Nine spin-polarized electrons on Haldane's sphere at 2l = 25 with V₁ and V₃ repulsion

N = 9 spin-polarized electrons share the 26 orbitals of one Landau level on a sphere, a finite shell with l = 25/2. That is one flux quantum above the value 2l = 3 N − 3 of Laughlin's ν = 1/3 state. With n_m the number of pairs of angular momentum 2l − m (m odd), and Haldane's pseudopotentials V_m as coefficients,
H = n₁ + 0.1 n₃.
Bound the ground-state energy E.

Bounds are rounded outwards (lower ones down, upper ones up), and the certificate's constant down. Gaps come from the printed numbers.

The 13 numbers n_m ≥ 0 sum to 36. Spread evenly over the pair states they give 5.93, the mean energy of all 3,124,550 states. The occupations 10000001111100000000011100 of the L_z orbitals give E ≤ 2.77. An unrestricted determinant (0.2 s) gives E ≤ 1.98. The best vector in 65,809 occupation states (3 s) gives E ≤ 0.84. Gaps to the best upper bound are given as shares of the 5.09 gained below that mean.

Minimizing ⟨H⟩ over mean n_m, under conditions that every state obeys, bounds E from below. The rank-k density multipole has the square G_k = 9 + 2 Σ R_k(m) n_m ≥ 0, where the 6j symbol in R_k(m) = 26(−1)^m{25/2 25/2 25−m; 25/2 25/2 k} makes it a polynomial in x = (25 − m)(26 − m)/337.5 − 1: R₁ = x, R₂ = (675 x² + 2 x − 225)/448.
The G_k with k ≤ 2 leave the bound at the trivial 0.
With G₁, …, G₃ alone, the minimum 0.27 has n₃ ≈ 2.79, n₅ ≈ 18.30, n₁₅ ≈ 12.09 and n₁₇ ≈ 2.82, where R₃ ≈ −0.442, −0.340, 0.252, −0.031 and G₁ = G₂ = G₃ = 0. Dually, with rounded multipliers, every V_m ≥ 0.0714 + 0.1996 R₁ + 0.2079 R₂ + 0.1023 R₃, and Σ R_k n_m ≥ −4.5, so E ≥ 36·0.0714 − 4.5·0.5098 ≥ 0.27.
With G₁, …, G₈ alone, the minimum 0.32 has n₃ ≈ 3.24, n₅ ≈ 17.30, n₁₁ ≈ 2.27, n₁₅ ≈ 7.92 and n₁₇ ≈ 5.27, where R₇ ≈ 0.314, −0.267, 0.114, −0.254, 0.163 and G₁ = G₂ = G₃ = G₇ = 0. Dually, again with rounded multipliers, every V_m ≥ 0.0715 + 0.1882 R₁ + 0.1793 R₂ + 0.1127 R₃ + 0.0209 R₇, so E ≥ 36·0.0715 − 4.5·0.5011 ≥ 0.31.
Each row gives the bound, and the multipole that its minimum violates most, both from unrounded n_m.
conditions | E ≥ | gap | worst multipole | time
G_k, k ≤ 2 | 0.00 | 17% | G₁₅ = −18 | <1 ms
G_k, k ≤ 3 | 0.27 | 11% | G₁₅ = −4.8 | 1 ms
G_k, k ≤ 4 | 0.27 | 11% | G₁₅ = −4.8 | 1 ms
G_k, k ≤ 5 | 0.27 | 11% | G₁₅ = −4.8 | 2 ms
G_k, k ≤ 6 | 0.27 | 11% | G₁₅ = −4.8 | 2 ms
G_k, k ≤ 8 | 0.32 | 10% | G₁₅ = −2.5 | 2 ms
G_k, k ≤ 10 | 0.32 | 10% | G₁₅ = −2.5 | 3 ms
G_k, k ≤ 12 | 0.32 | 10% | G₁₅ = −2.5 | 6 ms
G_k, k ≤ 16 | 0.36 | 9.4% | all ≥ 0 | 8 ms

A rounded certificate for the full linear program subtracts
0.083 G₁ + 0.072 G₂ + 0.037 G₃ + 0.007 G₇ + 0.006 G₁₃ + 0.018 G₁₄ + 0.017 G₁₅
from H, leaving the constant −2.1600 and pair energies ≥ 0.0696. So E ≥ 36·0.0696 − 2.1600 ≥ 0.34. The best trial state's excess of 0.50 over that sits, by unrounded values, in G₁₅ (18%), G₁₄ (17%), G₃ (17%), G₇ (16%), G₂ (9%) and G₁₃ (5%), with the other 18% in smaller terms. The unrounded certificate, which isn't printed, proves the stronger 0.36.

For cubic O, O†O + OO† has no three-body part, so it constrains the n_m too. Its positivity for O = a†a†a† (T1: 33 blocks up to 4×4, 70 ms) leaves the bound as it is. Adding O = a†a†a (T2: 37 blocks up to 13×13, 0.2 s) gives 0.68 (gap 3.1%). In all, 0.68 ≤ E ≤ 0.84, with the lower bound from the run with T2, whose own certificate isn't printed.

The mean n_m for m ≤ 19 at each optimum, and the structure factor from all the unrounded n_m (uncertified):
m | x | spread evenly | linear program | + T1, T2 | best trial
1 | 0.78 | 5.43 | 0 | 0.00 | 0.02
3 | 0.50 | 4.98 | 3.68 | 6.85 | 8.22
5 | 0.24 | 4.54 | 15.79 | 8.77 | 6.00
7 | 0.01 | 4.10 | 1.42 | 3.73 | 3.94
9 | −0.19 | 3.66 | 0.54 | 2.00 | 3.37
11 | −0.38 | 3.21 | 0 | 2.13 | 3.24
13 | −0.54 | 2.77 | 2.66 | 3.46 | 3.10
15 | −0.67 | 2.33 | 7.15 | 3.24 | 2.73
17 | −0.79 | 1.88 | 3.60 | 3.25 | 2.16
19 | −0.88 | 1.44 | 1.17 | 1.61 | 1.56
G_k/9 for k = 1, …, 12, linear program: 0, 0, 0, 0.33, 3.14, 1.15, 0, 0.80, 0.82, 1.61, 1.60, 0.51.
+ T1, T2: 0.00, 0.05, 0.17, 0.57, 2.04, 1.28, 0.94, 0.90, 0.92, 0.92, 0.74, 0.58.
Best trial: 0.02, 0.06, 0.25, 0.73, 1.43, 1.49, 1.25, 1.02, 0.81, 0.66, 0.56, 0.50.

With the same H and other fluxes:
2l | E ≥ | E ≤
23 | 0.93 | 1.46
24 | 0.80 | 0.91
25 | 0.68 | 0.84
26 | 0.57 | 0.75
The cusp E(24) + E(26) − 2E(25) lies between −0.31 and 0.30, which leaves its sign open.